Fermions at fillings 1/7, 1/3 and 1/2 of the lowest Landau level, with dipolar repulsion

Spin-polarized fermions on the infinite plane are confined to the lowest Landau level, with ν particles per flux quantum. Lengths are in magnetic lengths. Parallel dipoles stand side by side in a frozen Gaussian transverse state with oscillator length 0.5. The net contact term is tuned to zero, and the rest falls as 1/r³. The pair potential is v(r) = (4/√π) ∫₀^∞ s² exp(−s²r²) ds/(1 + 0.5s²)^(3/2). We bound ε, the least interaction energy per particle less the uniform mean field, in this projected model.

Bounds are rounded outwards: lower ones and their terms down, and upper ones (the trial states' energies) up. Gaps and percentages come from the printed numbers.

The guiding centres Rⱼ have a structure factor s = ⟨|Σⱼ exp(ik·Rⱼ)|²⟩/N ≥ 0, averaged over angles and without the mean density's peak. Write x = k² and [f] = ∫s f exp(−x/2) dx. A particle has on average aₘ = 2ν − 2(−1)ᵐ + [Lₘ] ≥ 0 partners of relative angular momentum m, with Laguerre's Lₘ(x). The statistics make aₘ = 0 for even m. With U = v̂/(4π), ε = ε₀ + [U]/2, where ε₀ = −½∫U exp(−x/2) dx = −0.420645, rounded down. Since s ≥ 0, any W ≤ U has [W] ≤ [U]. A certificate is a W whose moment the constraints bound from below. Interval arithmetic proves each inequality for all x > 0.

Those are the pair constraints. For three-fermion operators O, ⟨O†O + OO†⟩ ≥ 0 gives matrix conditions on the same unknowns. T2 is for a pair with odd m and a hole with angular momentum j about it, up to some m + j. Its diagonal is aₘ/4 + [ψ] ≥ 1, where ψ = 2(i!/(i + l)!) xˡ Lᵢ⁽ˡ⁾(x)² exp(−x/2), i = min(m, j) and l = |m − j|. T1 is for three particles, up to some total angular momentum, and starts with 3a₁ + a₃ ≥ 16 − 16/(3ν).

ν = 1/7. Use T2 for m = 3 and j = 4, with ψ = (1/2)x(4 − 6x + 2x² − (1/6)x³)² exp(−x/2).
W = 0.457L₀ + 0.077L₁ + 0.02L₂ + 0.0055L₃ + 0.002ψ = 0.5595 − 0.1335x + 0.0365x²/2 − 0.0055x³/6 + 0.002ψ ≤ U

x | 0.5 | 1 | 1.5 | 2 | 4 | 7 | 10.5 | 15
U | 0.5255 | 0.4483 | 0.3988 | 0.3625 | 0.2747 | 0.2080 | 0.1647 | 0.1311
W | 0.4980 | 0.4434 | 0.3980 | 0.3595 | 0.2598 | 0.2065 | 0.1631 | −0.1036

So [W] = 0.791 − 1.119ν + 0.077a₁ + 0.005a₃ + 0.002(a₃/4 + [ψ] − 1), and ε ≥ −0.420645 + 0.315571 = −0.105074.

ν = 1/3. Use T2 for m = 1 and j = 2, with ψ = x(2 − x)² exp(−x/2). The optimum with pair constraints alone violates it, with a₁/4 + [ψ] = 0.851.
W = 0.4353L₀ + 0.062375L₁ + 0.0104L₂ + 0.0012L₃ + 0.0059ψ = 0.509275 − 0.086775x + 0.014x²/2 − 0.0012x³/6 + 0.0059ψ ≤ U

x | 0.5 | 1 | 2.4 | 4 | 5.7 | 12.5
U | 0.5255 | 0.4483 | 0.3393 | 0.2747 | 0.2318 | 0.1477
W | 0.4728 | 0.4329 | 0.3393 | 0.2742 | 0.2317 | 0.1434

So [W] = 0.77015 − 1.01855ν + 0.0609a₁ + 0.0012a₃ + 0.0059(a₁/4 + [ψ] − 1), and ε ≥ −0.42065 + 0.21531 = −0.20534.

ν = 1/2. Use T2 for m = 1 and j = 4, with ψ = (1/12)x³(4 − x)² exp(−x/2). The optimum with pair constraints alone violates it, with a₁/4 + [ψ] = 0.559.
W = 0.413L₀ + 0.06475L₁ + 0.006L₂ + 0.02L₃ + 0.019ψ = 0.50375 − 0.13675x + 0.066x²/2 − 0.02x³/6 + 0.019ψ ≤ U

x | 0.5 | 1 | 2 | 2.9 | 4 | 5.4 | 7 | 10
U | 0.5255 | 0.4483 | 0.3625 | 0.3152 | 0.2747 | 0.2382 | 0.2080 | 0.1696
W | 0.4451 | 0.4053 | 0.3542 | 0.3144 | 0.2714 | 0.2355 | 0.1678 | −0.5130

So [W] ≥ 0.29041 + 0.019(a₁/4 + [ψ] − 1) + 0.02(3a₁ + a₃ − 16/3), and ε ≥ −0.42065 + 0.14520 = −0.27545.

Upper bounds come from Hartree–Fock states. Uniform occupation gives νε₀, and each density wave adds its direct energy less its exchange. Each crystal starts as named and is iterated towards self-consistency, which changes its pattern where marked.

State | ν = 1/7 | ν = 1/3 | ν = 1/2
uniform occupation | −0.06009 | −0.1402 | −0.2103
stripes | −0.08917 (period 4.9) | −0.1793 (period 4) | −0.2430 (period 3.8)
triangular Wigner crystal | −0.09687 | −0.1900 | −0.2469
triangular crystal of 2-particle bubbles | −0.09414 (relaxed to a honeycomb) | −0.1654 | −0.2399

Optimized lower bounds follow, first from the pair constraints up to a given m, and last with one group of them left out.

Constraints | ν = 1/7 | ν = 1/3 | ν = 1/2 | Time
s ≥ 0 alone | −0.42065 | −0.4207 | −0.4207 | –
m ≤ 1 | −0.12674 | −0.2134 | −0.2833 | 0.02 s
m ≤ 3 | −0.10455 | −0.2062 | −0.2833 | 0.03 s
m ≤ 5 | −0.09988 | −0.2062 | −0.2833 | 0.03 s
m ≤ 7 | −0.09857 | −0.2062 | −0.2797 | 0.04 s
m ≤ 11 | −0.09814 | −0.2057 | −0.2795 | 0.07 s
m ≤ 15 | −0.09813 | −0.2055 | −0.2795 | 0.07 s
m ≤ 19 | −0.09812 | −0.2055 | −0.2795 | 0.08 s
pairs and T1 to 15 | −0.09812 | −0.2055 | −0.2691 | 0.1 s
pairs and T2 to 4 | −0.09812 | −0.2049 | −0.2785 | 0.09 s
pairs and T2 to 10 | −0.09812 | −0.2025 | −0.2645 | 0.2 s
pairs and T1 to 15 and T2 to 16 | −0.09809 | −0.2022 | −0.2639 | 0.9 s
m ≤ 19 without the statistics' zeros | −0.09814 | −0.2060 | −0.2828 | –
m ≤ 19 without aₘ ≥ 0 | −0.17878 | −0.2326 | −0.2796 | –

With gaps relative to the best trial state's gain over uniform occupation:
At ν = 1/7, −0.09809 ≤ ε ≤ −0.09687 (3.3%); T1 and T2 close 2.4% of the gap that pairs leave.
At ν = 1/3, −0.2022 ≤ ε ≤ −0.1900 (24%); T1 and T2 close 21% of the gap that pairs leave.
At ν = 1/2, −0.2639 ≤ ε ≤ −0.2469 (46%); T1 and T2 close 48% of the gap that pairs leave.

The first amplitudes at the relaxations' optima are uncertified, and 0 means under 0.0005.

m | 1 | 3 | 5 | 7
pseudopotential Vₘ | 0.102 | 0.0240 | 0.0113 | 0.00680
ν = 1/7: aₘ with pair constraints | 0 | 0 | 0 | 0
with T1 and T2 | 0 | 0 | 0 | 0
in the best trial state | 0 | 0.01 | 0.10 | 0.39
ν = 1/3: aₘ with pair constraints | 0 | 0.38 | 4.96 | 0.89
with T1 and T2 | 0 | 1.44 | 2.46 | 1.40
in the best trial state | 0.28 | 1.40 | 2.08 | 1.52
ν = 1/2: aₘ with pair constraints | 0.17 | 4.65 | 1.54 | 0
with T1 and T2 | 0.71 | 3.20 | 2.05 | 1.24
in the best trial state | 1.17 | 2.58 | 1.99 | 1.50